The one-dimensional soft-Coulomb model of H₃

Three electrons on a continuous line repel by w(r) = 1/√(r² + 0.25), in atomic units. Fixed nuclei of charges 1, 1 and 1 at x = −2.75, 1.25 and 2.75 attract each with v(x) = −1/√((x + 2.75)² + 0.25) − 1/√((x − 1.25)² + 0.25) − 1/√((x − 2.75)² + 0.25). E is the lowest doublet, and E′ the lowest quartet. Nuclear repulsion is not included.

Bounds, including those on v and orbital energies, are rounded outwards (lower ones down, upper ones up). Gaps come from the printed numbers.

Cutting the line at ±11 with Neumann conditions can only lower E, and v ≥ −0.297 outside. With one, two or three electrons out there, their repulsion dropped and the rest bounded as below, the energy is at least −3.720 − 0.297 = −4.017, −2.318 − 2 × 0.297 = −2.912 or −3 × 0.297 = −0.891. So a lower bound for |x| < 11 holds on the whole line, up to −4.017.

At the nuclei, v(−2.75) = −2 − 1/√16.25 − 1/√30.5 = −2.429, v(1.25) = −1/√16.25 − 2 − 1/√2.5 = −2.881 and v(2.75) = −1/√30.5 − 1/√2.5 − 2 = −2.814. Inside the cuts, orbitals 1 to 5 have energies of at least −2.318, −1.641, −1.541, −0.905, −0.645. Dropping w gives E ≥ −2 × 2.318 − 1.641 = −6.277.

A preliminary trial state gives E ≤ −4.76. Bazley's inequality w ≥ P[P(w + c)⁻¹P]⁻¹P − c holds for any projection P and shift c > 0. If P keeps the orbital products with energy under the cutoff −4.76 + 3c, all others stay at or above −4.76, and a finite matrix gives the bound. Projected singly, the pairs in the orbitals (1,1,2), even or odd under exchange, would trade means for harmonic means:
pair | number | ⟨w⟩ | 1/⟨1/(w + 0.2)⟩ − 0.2
(1,1) even | 1 | 1.153 | 0.953
(1,2) odd | 1.5 | 0.348 − 0.047 ≈ 0.301 | 0.261
(1,2) even | 0.5 | 0.348 + 0.047 ≈ 0.395 | 0.281
First order is about −6.277 + 1.153 + 1.5 × 0.301 + 0.5 × 0.395 ≈ −4.475. The cutoff −4.16 keeps 36 doublets and gives −4.813. The best trial state's main configurations in the first eight orbitals have these uncertified weights.
orbitals | energy | in that matrix's lowest state | in the best trial state
(1,1,2) | −2 × 2.318 − 1.641 = −6.277 | 0.7874 | 0.7594
(1,1,3) | −2 × 2.318 − 1.541 = −6.177 | 0.1419 | 0.1379
(2,3,3) | −1.641 − 2 × 1.541 = −4.723 | 0.0257 | 0.0348
(1,2,4) | −2.318 − 1.641 − 0.905 = −4.864 | 0.0131 | 0.0212
(1,1,4) | −2 × 2.318 − 0.905 = −5.541 | 0.0093 | 0.0091
(2,2,3) | −2 × 1.641 − 1.541 = −4.823 | 0.0060 | 0.0079
(1,2,5) | −2.318 − 1.641 − 0.645 = −4.604 | 0.0042 | 0.0070
all others | – | 0.0124 | 0.0227

Rayleigh–Ritz with walls at ±11 gives upper bounds, and gaps are relative to w's effect, 1.50.
c | cutoff | Neumann states | lower | upper | gap | time
0.2 | −4.16 | 36 | −4.813 | −4.759 | 3.6% | 30 ms
0.5 | −3.26 | 107 | −4.794 | −4.771 | 1.5% | 40 ms
1 | −1.76 | 391 | −4.7847 | −4.7756 | 0.61% | 0.099 s
1.5 | −0.26 | 945 | −4.7816 | −4.7769 | 0.31% | 0.43 s
So −4.7816 ≤ E ≤ −4.7769. Removing electrons in turn (the least spin is lowest, by Lieb–Mattis) leaves H₃⁺ in [−3.71933, −3.71932], costing 1.05757 to 1.06228, then H₃²⁺ in [−2.31712, −2.31711], costing 1.40220 to 1.40222.

The same method encloses the other state.
state | bound without w (inside the cuts) | main orbitals and weight | lower | upper | minus E
lowest quartet | −5.500 | (1,2,3), 96% | −4.4377 | −4.4364 | [0.3392, 0.3452]

Moving the three nuclei gives:
spacings | nuclear repulsion | that plus E | E′ − E
3, 0.5 | w(0.5) + w(3) + w(3.5) = 2.0259 | [−3.632, −3.619] | [0.8529, 0.8701]
3.5, 1 | w(1) + w(3.5) + w(4.5) = 1.3981 | [−3.804, −3.787] | [0.5897, 0.6102]
4, 1.5 | w(1.5) + w(4) + w(5.5) = 1.061596 | [−3.7201, −3.7153] | [0.3392, 0.3452]
4.5, 2 | w(2) + w(4.5) + w(6.5) = 0.8593 | [−3.6238, −3.6194] | [0.1612, 0.1669]
5.5, 3 | w(3) + w(5.5) + w(8.5) = 0.6273 | [−3.53833, −3.53742] | [0.02343, 0.02494]
So along this path the total has a local minimum between (3, 0.5) and (4, 1.5).